Temple and Schur bounds for Mn₅ as a cubane with a dangling site

Sites 1, 2, 3 are Mn³⁺ (s = 2); sites 4, 5 are Mn²⁺ (s = 5/2). H = Σ J Sᵢ·Sⱼ over 7 bonds (model values, cm⁻¹):
J = −8 on 1–2, 1–3, 2–3
J = 5 on 2–4
J = 4 on 1–4, 3–4
J = 2 on 4–5
Bound E(S), the lowest energy of total spin S, and find the ground state's spin.

Bounds are rounded outwards (lower ones down, upper ones up), and the squared elements w and the terms of Schur's sum are rounded up. Errors and differences come from the printed numbers.

With S(…) summing spins, H is H₀ = −8 S₁·S₃ − 8 S(1,3)·S₂ + 4 S(1,2,3,5)·S₄ plus V = S₂·S₄ − 2 S₄·S₅. If S(1,3), S(1,2,3) and S(1,2,3,5) have spins a, b and c, H₀ has Kambe's levels ε = −4 b(b+1) − 2 c(c+1) + 2 S(S+1) + 54.5. Piece by piece,
  S₂·S₄ ≥ −2×(5/2 + 1) = −7
  −2 S₄·S₅ ≥ −2×(5/2)×(5/2) = −12.5
So V ≥ −7 − 12.5 = −19.5.

By Weyl, a sector's nth level is at least its nth ε − 19.5; ρ is this bound for n = 2. Its first Kambe state has ⟨H⟩ = η ≥ E, where each bond of V adds J × projection factors × the dot product of the groups it joins. V's squared elements w to other states follow from 6j symbols, and only nonzero ones are listed. Temple gives E ≥ η − Σw/(ρ − η) if η < ρ. The Schur complement gives E ≥ L if L < ρ and Σ w/(ε − 19.5 − L) ≤ η − L.

S = 6, 53 multiplets: (a, b, c) = (4, 6, 17/2) at ε = −191, (4, 6, 15/2) at −157, (4, 6, 13/2) at −127, (3, 5, 15/2) at −109, …
  η = −191 + 1×(4/17)×(−95/4) − 2×(5/17)×(−95/4) = −6209/34, between −182.61765 and −182.61764, and ρ = −176.5.
  To (4, 6, 15/2) at −157: w = (1 + 3×2)²×225/578 < 19.075
  To (4, 5, 15/2) at −109: w < 2.6471
  Temple: E ≥ −182.61765 − 21.7221/6.11764 ≥ −186.169.
  Schur: L = −184.928 works, as 19.075/8.428 + 2.6471/56.428 ≤ 2.26329 + 0.04692 = 2.31021 ≤ 2.31035.

S = 5, 70 multiplets: (a, b, c) = (4, 6, 15/2) at ε = −181, (4, 6, 13/2) at −151, (3, 5, 15/2) at −133, (4, 5, 15/2) at −133, …
  η = −181 + 1×(194/765)×(−85/4) − 2×(61/255)×(−85/4) = −1586/9, between −176.22223 and −176.22222, and ρ = −170.5.
  To (4, 6, 13/2) at −151: w = (1 + 3×2)²×374/567 < 32.321
  To (4, 5, 15/2) at −133: w < 0.5247
  To (4, 5, 13/2) at −103: w < 2.3986
  Temple: E ≥ −176.22223 − 35.2443/5.72222 ≥ −182.382.
  Schur: L = −179.77 works, as 32.321/9.27 + 0.5247/27.27 + 2.3986/57.27 ≤ 3.48663 + 0.01925 + 0.04189 = 3.54777 ≤ 3.54777.

S = 4, 82 multiplets: (a, b, c) = (4, 6, 13/2) at ε = −171, (4, 6, 11/2) at −145, (4, 6, 9/2) at −123, (3, 5, 13/2) at −123, …
  η = −171 + 1×(164/585)×(−75/4) − 2×(31/195)×(−75/4) = −13283/78, between −170.29488 and −170.29487, and ρ = −164.5.
  To (4, 6, 11/2) at −145: w = (1 + 3×2)²×400/507 < 38.659
  To (4, 5, 13/2) at −123: w < 0.95631
  To (4, 5, 11/2) at −97: w < 2.1517
  Temple: E ≥ −170.29488 − 41.76701/5.79487 ≥ −177.503.
  Schur: L = −174.305 works, as 38.659/9.805 + 0.95631/31.805 + 2.1517/57.805 ≤ 3.94279 + 0.03007 + 0.03723 = 4.01009 ≤ 4.01012.

S = 3, 85 multiplets: (a, b, c) = (4, 6, 11/2) at ε = −161, (4, 6, 9/2) at −139, (4, 6, 7/2) at −121, (3, 5, 11/2) at −113, …
  η = −161 + 1×(46/143)×(−65/4) − 2×(5/143)×(−65/4) = −1816/11, between −165.091 and −165.0909, and ρ = −158.5.
  To (4, 6, 9/2) at −139: w = (1 + 3×2)²×90/121 < 36.45
  To (4, 5, 11/2) at −113: w < 1.268
  To (4, 5, 9/2) at −91: w < 1.894
  Temple: E ≥ −165.091 − 39.612/6.5909 ≥ −171.102.
  Schur: L = −168.724 works, as 36.45/10.224 + 1.268/36.224 + 1.894/58.224 ≤ 3.5652 + 0.0351 + 0.0326 = 3.6329 ≤ 3.633.

Diagonalization certifies −183.31433 ≤ E(6) ≤ −183.31432. Errors from that upper end, relative to η − E ≈ −182.61764 + 183.31432 = 0.69668, with Schur and Ritz keeping the lowest Kambe states exactly:
  Weyl: ≥ −210.5 (3902%)
  Temple: ≥ −186.169 (410%)
  1 state: ≥ −184.928 (232%), ≤ −182.61764 (100%)
  2 states: ≥ −183.341 (3.8%), ≤ −183.260 (7.8%)
  3 states: ≥ −183.329 (2.1%), ≤ −183.283 (4.5%)
  5 states: ≥ −183.31489 (0.082%), ≤ −183.3121 (0.32%)
  9 states: ≥ −183.31434 (<0.01%), ≤ −183.31425 (0.010%)
With the true second level, about −155.213, in place of ρ, Temple's formula would give −182.61764 − 21.7221/27.40464 ≈ −183.410, an error of 14%.

For other spins Weyl gives E(7) ≥ −182.5 from (4, 6, 17/2), E(2) ≥ −170.5 from (4, 6, 9/2), E(1) ≥ −160.5 from (4, 6, 7/2), and no less for the rest. So S = 6 is lowest, by between −182.5 + 183.31432 = 0.81432 and −176.22222 + 183.31433 = 7.09211 cm⁻¹.